Two-sided bounds on the π ionization energies of juglone

Juglone, C₁₀H₆O₃, has the SMILES O=C1C=CC(=O)c2c(O)cccc12, whose order numbers its heavy atoms. It is held planar, with these (y, z) in Å: O1 (−1.76, 2.61), C2 (−0.74, 1.93), C3 (0.59, 2.59), C4 (1.74, 1.88), C5 (1.74, 0.41), O6 (2.82, −0.20), C7 (0.45, −0.29), C8 (0.41, −1.71), O9 (1.51, −2.46), C10 (−0.84, −2.36), C11 (−2.02, −1.62), C12 (−1.99, −0.22), C13 (−0.77, 0.44), H on O9 (2.29, −1.83). The other hydrogens lie on the outer bisectors, with C–H = 1.09 Å. Ĥ is the Coulomb Hamiltonian of 8 of its 14 valence π electrons (82 electrons in all are frozen) in 8 orbitals: π₄² π₅² π₆² π₇² of Hartree–Fock (RHF) in 6-31G, and the lowest 4 of the 6 virtual π combinations closest to the STO-3G space. Its rounded integrals define a finite-basis problem, not the continuum one. Energies are in eV, with totals counted from E(RHF) = −606.511 Eh. The Fock levels are π₄ −13.49 (18% each on C12 and O9), π₅ −11.28 (37% on C4), π₆ −10.26 (26% each on C11 and C7), π₇ −9.18 (27% on C12), π₈ 1.30, π₉ 4.65 (25% on C8), π₁₀ 5.23 (19% on C3) and π₁₁ 7.36 (21% on C5). Percentages are uncertified weights of orbitals on atoms and, below, of vectors in excitations i → a of the RHF determinant (only the largest are listed).

ψ is the lowest of 1764 ¹A′ states (in Cs). Bound the vertical ionization energies I₁ ≤ I₂ ≤ …, counted within each symmetry, to ²A″ states of C₁₀H₆O₃⁺ in the same orbitals, with trial spaces of up to n + 1 holes and n particles (1h, 2h1p, …) and sharp floors under higher levels. Bounds are rounded outwards. Widths are taken from the printed bounds; other table entries, intermediate steps and diagnostics use unrounded values.

As exceptions, the intervals for I + ε and comparisons between bounds come from the printed numbers. In the tables, the Ritz value θ₁ is an upper bound, and so is rounded up.

A converged Temple bound fixes ψ's energy at −1.3073. Counted from there, Ritz values θ_j are upper bounds on I_j. Let W be the Gram matrix of their residuals, with W₁₁ = σ₁². Let β_m be level m + 1, rounded down after an untimed diagonalization and proved by a Cholesky factorization, so that I_(m+1) ≥ β_m. If θ_m < β_m, the eigenvalues of the m×m matrix θ_j δ_jk − W_jk/√((β_m − θ_j)(β_m − θ_k)) are lower bounds on I₁ to I_m (Lehmann; Temple for m = 1).

²A″ has 2352 states, beginning with 91% π₇ hole, 90% π₆ hole, 86% π₅ hole and 75% π₄ hole, and β₁ = 10.05, β₂ = 11.17 and β₃ = 12.35. The bare π₇ hole has θ = 9.182 + 1.307, and 30% of its variance is from 2h1p terms; its largest part is 8.2% π₅² π₇ → π₈². At 3h2p, θ₁ = 9.105, θ₂ = 10.131, W₁₁ = 2.322, W₂₂ = 2.354 and |W₁₂| = 0.007013. Temple gives I₁ ≥ 9.105 − 2.322/(10.05 − 9.105) ≈ 6.64. For m = 2 the diagonal is 9.105 − 2.322/2.065 = 7.98 and 10.131 − 2.354/1.039 = 7.87, and the coupling 0.007013/√(2.065×1.039) = 0.00479, so I₁ ≥ 7.86 and I₂ ≥ 7.98.
space | size | ms | θ₁ | σ₁ | I₁ ≥ (m = 1) | I₁ ≥ (m = 2) | I₁ ≥ (m = 3) | I₂ without β₁ | I₃ without β₂
1h | 4 | 12 | 10.49 | 5.03 | – | – | – | ≤ 11.57 | ≤ 12.60
2h1p | 68 | 12 | 9.95 | 4.21 | −159 | −115 | −69.79 | [−2.84, 11.03] | [2.56, 12.12]
3h2p | 412 | 21 | 9.11 | 1.52 | 6.64 | 7.86 | 8.38 | [9.04, 10.14] | [9.17, 11.26]
4h3p | 1176 | 170 | 9.06 | 0.936 | 8.17 | 8.63 | 8.78 | [9.66, 10.08] | [10.52, 11.20]
5h4p | 1940 | 730 | 9.032 | 0.209 | 8.988 | 9.011 | 9.018 | [10.034, 10.055] | [11.153, 11.180]
6h5p | 2284 | 1600 | 9.0307 | 0.0824 | 9.0240 | 9.0275 | 9.0286 | [10.0503, 10.0538] | [11.1762, 11.1792]
At 3h2p, m = 3 is 3.4 times as tight as Temple.

The best bounds, including those from β, compare with Koopmans' theorem (ε is the Fock level, as rounded) as follows, for the distinct tabulated levels enclosed to within 2 eV:
state | largest part | I | width/I | Koopmans' −ε | I + ε
1 ²A″ | 91% π₇ hole | [9.0286, 9.0307] | 0.023% | 9.18 | [−0.1514, −0.1493]
2 ²A″ | 90% π₆ hole | [10.0503, 10.0538] | 0.035% | 10.26 | [−0.2097, −0.2062]
3 ²A″ | 86% π₅ hole | [11.1762, 11.1792] | 0.027% | 11.28 | [−0.1038, −0.1008]